Frustrating spins 1 and 3/2 on a triakis tetrahedron

Sites 1, 6 have spin s = 3/2; sites 2, 3, 4, 5, 7, 8 have spin s = 1. H = Σ J Sᵢ·Sⱼ over 18 bonds:
J = 1 on 1–2, 1–4, 1–7, 2–6, 3–6, 4–6, 5–6, 6–7, 6–8
J = x on 2–3, 2–4, 2–7, 2–8, 3–4, 4–5, 4–7, 5–7, 7–8
As x rises from 0, bound the first point x* at which the ground state's total spin changes.

Bounds are rounded outwards (lower ones down, upper ones up), and the intercepts and slopes of the states' lines are rounded up. Percentages come from the printed bounds.

Write H = A + xB. For x ≤ 0, Lieb–Mattis applies to the sublattices {1,6} and {2,3,4,5,7,8}, of spins 2×3/2 = 3 and 6×1 = 6, so S = 3. Let E be the lowest energy with S = 3, and F that of the other 9 sectors. Certified diagonalization (<0.1 s) gives, at x = 0:
S | multiplets | energy ≥ | slope ⟨B⟩ ≤
0 | 120 | −12.001 | 3.001
1 | 316 | −13.334 | 4.855
2 | 405 | −14.752 | 6.703
3 | 379 | −16.200 | 8.553
4 | 280 | −14.022 | 8.407
5 | 166 | −10.934 | 8.525
6 | 78 | −6.788 | 8.822
The 3 sectors left out have energy ≥ −1.138.

Split B into solvable pieces, with S(…) summing spins:
  0.5 S(2,3,4)² ≥ 0; likewise S(2,7,8)² and S(4,5,7)²
Subtract the squares' s(s+1) terms, 4.5×2 = 9. So B ≥ −9. By Weyl, F ≥ −14.752 − 9x while E's state at x = 0 gives E ≤ −16.199 + 8.553x, so x* ≥ 1.447/17.553 ≥ 0.0824.

E and F are concave, so they lie above their chords and below their states' lines ⟨A⟩ + x⟨B⟩. The spin holds while one of E's lines is under F's chords, and has changed once one of F's lines is under E's chords. A coarse scan first finds the spin changed at x = 0.5, so start there.
x = 0.5: E ≥ −12.181 with line −15.662 + 6.966x, and F ≥ −12.552 (S = 2) with line −13.767 + 2.433x.
  −15.662 + 6.966x minus F's chord is −0.91 at 0 and 0.373 at 0.5, so x* ≥ 0.5×0.91/1.283 ≥ 0.354.
  −13.767 + 2.433x minus E's chord is 2.433 at 0 and −0.3695 at 0.5, so x* ≤ 0.5×2.433/2.8025 ≤ 0.435.
x = 0.4: E ≥ −12.913 with line −15.965 + 7.632x, and F ≥ −12.83 (S = 2) with line −14.064 + 3.088x.
  [0, 0.4] is safe: at worst, at 0.4, −12.912 < −12.830.
  −15.965 + 7.632x minus F's chord is −0.0822 at 0.4 and 0.403 at 0.5, so x* ≥ 0.4 + 0.1×0.0822/0.4852 ≥ 0.4169.
  −14.064 + 3.088x minus E's chord is 0.0842 at 0.4 and −0.339 at 0.5, so x* ≤ 0.4 + 0.1×0.0842/0.4232 ≤ 0.4199.
x = 0.421: E ≥ −12.7538 with line −15.9191 + 7.5188x, and F ≥ −12.7661 (S = 2) with line −14.0156 + 2.9682x.
  −15.9191 + 7.5188x minus F's chord is −0.08158 at 0.4 and 0.0124148 at 0.421, so x* ≥ 0.4 + 0.021×0.08158/0.0939948 ≥ 0.4182.
  −14.0156 + 2.9682x minus E's chord is 0.08468 at 0.4 and −0.0121878 at 0.421, so x* ≤ 0.4 + 0.021×0.08468/0.0968678 ≤ 0.4184.

So 0.4182 ≤ x* ≤ 0.4184. The width is 0.048% of the lower end, and Weyl's bound reached 20% of that end. To first order in x, S = 0 would cross at (−12.001 + 16.2)/(8.553 − 3.001) ≈ 0.756. Classical spins start to cant near 0.375. Further diagonalization finds a ground state with S = 2 at x = 0.42 and 0.5; S = 1 at x = 1, 1.5, 2, 3, 5 and 10.